Charge transfer with three strictly correlated electrons on 8 sites of a simple cubic lattice

A finite lattice model has three electrons, at most one per site. The sites are A (0,0,0), B (0,0,1), C (0,0,2), D (5,0,0), E (6,0,0), F (6,1,0), G (4,0,1), H (6,0,1). The Coulomb pair energy 36/r is rounded to w = 36, 25, 18, 16, 15, 9, 9, 7, 7, 7, 6, 6, 6, 6, 6 at squared distances r² = 1, 2, 4, 5, 6, 16, 17, 25, 26, 29, 36, 37, 38, 40, 41. For 0 ≤ x ≤ 0.7 the mean occupations are ρ = A x, B x, C 0.3, D 0.4, E 0.7 − x, F 0.5, G 0.4, H 0.7 − x. A plan is a mixture of configurations (lists of occupied sites) with these means, and V(x) is the least mean repulsion of any plan.

The pair energies are
   B  C D  E  F  G  H
A 36 18 7  6  6  9  6
B    36 7  6  6  9  6
C       7  6  6  9  6
D         36 25 25 25
E            36 16 36
F               15 25
G                  18

Lower bounds. For a potential u on the sites, let c be the least of repulsion minus summed u over the 56 configurations. Averaging over a plan gives V(x) ≥ c + Σ u_i ρ_i(x), a line of slope u_A + u_B − u_E − u_H. Each u below is optimal at the stated x, and a configuration that attains c is in brackets.
1. At x = 0, u = (0, 0, 0, 41, 51, 37, 22, 40) has c = 49 − 92 = −43 (ADE) and Σuρ = 107.4 − 91x, so V ≥ 64.4 − 91x.
2. At x = 0.7, u = (24, 24, 6, 2, 0, 0, 6, 0) has c = 50 − 50 = 0 (ABD) and Σuρ = 5 + 48x, so V ≥ 5 + 48x.
3. Lines 1 and 2 cross at x ≈ 0.43, where u = (0, 0, 0, 9, 9, 8, 1, 8) has c = 30 − 9 = 21 (ACE) and Σuρ = 19.9 − 17x, so V ≥ 40.9 − 17x.
4. Lines 1 and 3 cross at x ≈ 0.32, where u = (0, 0, 0, 37, 45, 36, 21, 36) has c = 38 − 73 = −35 (ADF) and Σuρ = 97.9 − 81x, so V ≥ 62.9 − 81x.
5. Lines 2 and 3 cross at x ≈ 0.55, where u = (18, 18, 0, 8, 6, 6, 0, 6) has c = 50 − 44 = 6 (ABD) and Σuρ = 14.6 + 24x, so V ≥ 20.6 + 24x.
6. Lines 1 and 4 cross at x = 0.15, where u = (0, 0, 0, 37, 47, 36, 19, 36) has c = 49 − 84 = −35 (ADE) and Σuρ = 98.5 − 83x, so V ≥ 63.5 − 83x.
7. Lines 3 and 4 cross at x ≈ 0.34, where u = (0, 0, 0, 29, 29, 28, 21, 28) has c = 38 − 57 = −19 (ADF) and Σuρ = 73.9 − 57x, so V ≥ 54.9 − 57x.
8. Lines 3 and 5 cross at x ≈ 0.50, where u = (0, 0, 0, 9, 7, 6, 1, 6) has c = 32 − 9 = 23 (ACD) and Σuρ = 16.1 − 13x, so V ≥ 39.1 − 13x.
9. Lines 1 and 6 cross at x ≈ 0.11, where u = (0, 0, 0, 38, 48, 37, 19, 37) has c = 49 − 86 = −37 (ADE) and Σuρ = 100.8 − 85x, so V ≥ 63.8 − 85x.

Upper bounds. At both ends, and wherever the highest line changes, a plan attains it:
x = 0: 0.3 DFH + 0.2 CEH + 0.2 EFG + 0.2 EGH + 0.1 CDE costs 0.3·75 + 0.2·48 + 0.2·67 + 0.2·70 + 0.1·49 = 64.4.
Lines 1 and 9, x = 0.6/6 = 0.1: 0.4 EFG + 0.3 CDH + 0.1 AEH + 0.1 BEH + 0.1 DFH costs 0.4·67 + 0.3·38 + 0.1·48 + 0.1·48 + 0.1·75 = 55.3.
Lines 9 and 6, x = 0.3/2 = 0.15: 0.4 EFG + 0.3 CDH + 0.15 AEH + 0.05 BDF + 0.05 BDH + 0.05 BFH costs 0.4·67 + 0.3·38 + 0.15·48 + 0.05·38 + 0.05·38 + 0.05·37 = 51.05.
Lines 6 and 4, x = 0.6/2 = 0.3: 0.3 AEG + 0.2 BDF + 0.2 CDH + 0.1 BFH + 0.1 CFH + 0.1 EFG costs 0.3·31 + 0.2·38 + 0.2·38 + 0.1·37 + 0.1·37 + 0.1·67 = 38.6.
Lines 4 and 7, x = 8/24 = 1/3: 1/3 AEG + 4/15 BDF + 1/6 CFH + 2/15 CDH + 1/30 BEG + 1/30 BFH + 1/30 FGH costs (1/3)·31 + (4/15)·38 + (1/6)·37 + (2/15)·38 + (1/30)·31 + (1/30)·37 + (1/30)·58 = 35.9.
Lines 7 and 3, x = 14/40 = 0.35: 0.35 AEG + 0.25 BDF + 0.15 CDH + 0.15 CFH + 0.05 BFG + 0.05 BFH costs 0.35·31 + 0.25·38 + 0.15·38 + 0.15·37 + 0.05·30 + 0.05·37 = 34.95.
Lines 3 and 8, x = 1.8/4 = 0.45: 0.2 ACE + 0.2 AFG + 0.15 BDF + 0.15 BDH + 0.15 BFG + 0.1 CDH + 0.05 AEG costs 0.2·30 + 0.2·30 + 0.15·38 + 0.15·38 + 0.15·30 + 0.1·38 + 0.05·31 = 33.25.
Lines 8 and 5, x = 18.5/37 = 0.5: 0.2 ACE + 0.2 AFG + 0.2 BDH + 0.2 BFG + 0.1 ACD + 0.1 BDF costs 0.2·30 + 0.2·30 + 0.2·38 + 0.2·30 + 0.1·32 + 0.1·38 = 32.6.
Lines 5 and 2, x = 15.6/24 = 0.65: 0.35 BFG + 0.3 ACD + 0.1 ABD + 0.1 ABF + 0.05 ABE + 0.05 ABH + 0.05 AFG costs 0.35·30 + 0.3·32 + 0.1·50 + 0.1·48 + 0.05·48 + 0.05·48 + 0.05·30 = 36.2.
x = 0.7: 0.3 ACD + 0.3 BFG + 0.2 ABF + 0.1 ABD + 0.1 ABG costs 0.3·32 + 0.3·30 + 0.2·48 + 0.1·50 + 0.1·54 = 38.6.
Mixing neighbouring plans attains it in between, so V is exact throughout. Its greatest sag below its end-to-end chord is 16.55, and relative to that the largest gap was 49% with 2 lines, 14% with 3 or 4, 1.8% with 5, 1.5% with 6, 1.1% with 7 and 0.45% with 8.

At a kink two potentials are optimal, so their difference stops a combination of counts n from fluctuating:
x | slope | in every optimal plan
0.1 | −91 → −85 | n(ABCF) = 1
0.15 | −85 → −83 | n(ABCG) = 1
0.3 | −83 → −81 | n(G) − n(E) = 0
1/3 | −81 → −57 | 2n(E) + n(DFH) = 2
0.35 | −57 → −17 | n(ABC) = 1
0.45 | −17 → −13 | n(EFH) = 1
0.5 | −13 → 24 | 19n(AB) + n(CFH) = 20
0.65 | 24 → 48 | n(ABCG) = 2
For any bias b between −57 and −17, V(x) − bx is least at x = 0.35.